Two-photon Rabi model: bounds on ⟨a†a⟩

A doublet (σz = ±1, σ₊ = σ₋† = |↑⟩⟨↓|) couples to an untruncated oscillator a. In units of a's quantum,
H = a†a + 0.1σz + 0.25(a² + a†²)(σ₊ + σ₋).
Enclose ⟨a†a⟩ in the lowest of the states that H connects to |0,↑⟩ (no quanta).

Bounds are rounded outwards (lower ones down, upper ones up), and pivots are rounded down. Widths come from the printed numbers.

a²σ₋ annihilates |0,↑⟩, and a†²σ₋ and a†²σ₊ alternately generate |0,↑⟩, |2,↓⟩, |4,↑⟩, |6,↓⟩, |8,↑⟩, …. In this chain d(n) = ⟨n|H|n⟩ and β(n) = ⟨n−1|H|n⟩², counting sites from 0.
|4j,↑⟩: d(2j) = 4j + 0.1, β(2j) = 0.0625(4j)(4j−1).
|4j+2,↓⟩: d(2j+1) = (4j+2) − 0.1 = 4j + 1.9, β(2j+1) = 0.0625(4j+2)(4j+1).
Thus d = 0.1, 1.9, 4.1, 5.9, 8.1, 9.9, 12.1, 13.9, … and β = 0, 0.125, 0.75, 1.875, 3.5, 5.625, 8.25, 11.375, ….

The lowest state is a trial state for H + εa†a, whose lowest level therefore obeys E(ε) ≤ E(0) + ε⟨a†a⟩. So E(0) is needed from above, and E(±ε) from below. The state ψ = (100, −21, 5, −1) has Σψ² = 10467 and Σdψ² = 1000 + 837.9 + 102.5 + 5.9 = 1946.3, and the links subtract 2(2100√0.125 + 105√0.75 + 5√1.875) ≥ 1680.4, so ⟨H⟩ ≤ (1946.3 − 1680.4)/10467 ≤ 0.0255. Its own value of a†a, (882 + 100 + 6)/10467 ≈ 0.0944, is no bound.

For ε = 0.05, d(2j) = 4.2j + 0.1 and d(2j+1) = 4.2j + 2. For any weight q > 0, a link can lower the energy by at most qψ(n)² + (β/q)ψ(n−1)², by a completed square. So H ≥ diag R, with R(n) = d(n) − q(n) − β(n+1)/q(n+1) and q(0) = 0. The weights q(2j) = 0.625(4j) and q(2j+1) = 0.625(4j+2) give
R(2j) = 4.2j + 0.1 − 0.625(4j) − 0.1(4j+1) = 1.3j,
R(2j+1) = 4.2j + 2 − 0.625(4j+2) − 0.1(4j+3) = 1.3j + 0.45.
Beyond site 3, R(n) ≥ R(4) = 2.6 ≥ x = 0.0296, so there the pivots of H − x, eliminated inwards by p(n) = d(n) − x − β(n+1)/p(n+1), are at least q(n). From q(4) = 5, rounding down:
p(3): 6.1704 − 3.5/5 → 5.4704
p(2): 4.2704 − 1.875/5.4704 → 3.9276
p(1): 1.9704 − 0.75/3.9276 → 1.7794
p(0): 0.0704 − 0.125/1.7794 → 0.0001
All are positive, so E(0.05) ≥ 0.0296.

For ε = −0.05, d(2j) = 3.8j + 0.1 and d(2j+1) = 3.8j + 1.8. The same q gives R(2j) = 0.9j and R(2j+1) = 0.9j + 0.25. Beyond site 3, R(n) ≥ R(4) = 1.8 ≥ x = 0.02, and from q(4) = 5:
p(3): 5.58 − 3.5/5 → 4.88
p(2): 3.88 − 1.875/4.88 → 3.4957
p(1): 1.78 − 0.75/3.4957 → 1.5654
p(0): 0.08 − 0.125/1.5654 → 0.0001
So E(−0.05) ≥ 0.02.

Hence ⟨a†a⟩ ≥ (0.0296 − 0.0255)/0.05 = 0.082 and ⟨a†a⟩ ≤ (0.0255 − 0.02)/0.05 = 0.11. With more digits in the energies, and ⟨a†a⟩ ≈ 0.0954 as the scale:
last site kept | ε | lower | upper | width/⟨a†a⟩
1 | ±0.1 | −0.04 | 0.23 | 2.8
1 | ±0.01 | −1.13 | 1.32 | 26
1 | ±0.001 | −12.2 | 12.3 | 257
3 | ±0.1 | 0.083 | 0.112 | 0.30
3 | ±0.01 | 0.084 | 0.107 | 0.24
3 | ±0.001 | −0.01 | 0.20 | 2.2
8 | ±0.1 | 0.084 | 0.111 | 0.28
8 | ±0.01 | 0.0941 | 0.0968 | 0.028
8 | ±0.001 | 0.09528 | 0.09554 | 0.0027

The curvature −E″(0) ≈ 0.26 adds about 0.26|ε| to the width at small ε, while errors in the energies are divided by |ε|. From the row with last site 8 and ε = ±0.001, 0.09528 ≤ ⟨a†a⟩ ≤ 0.09554.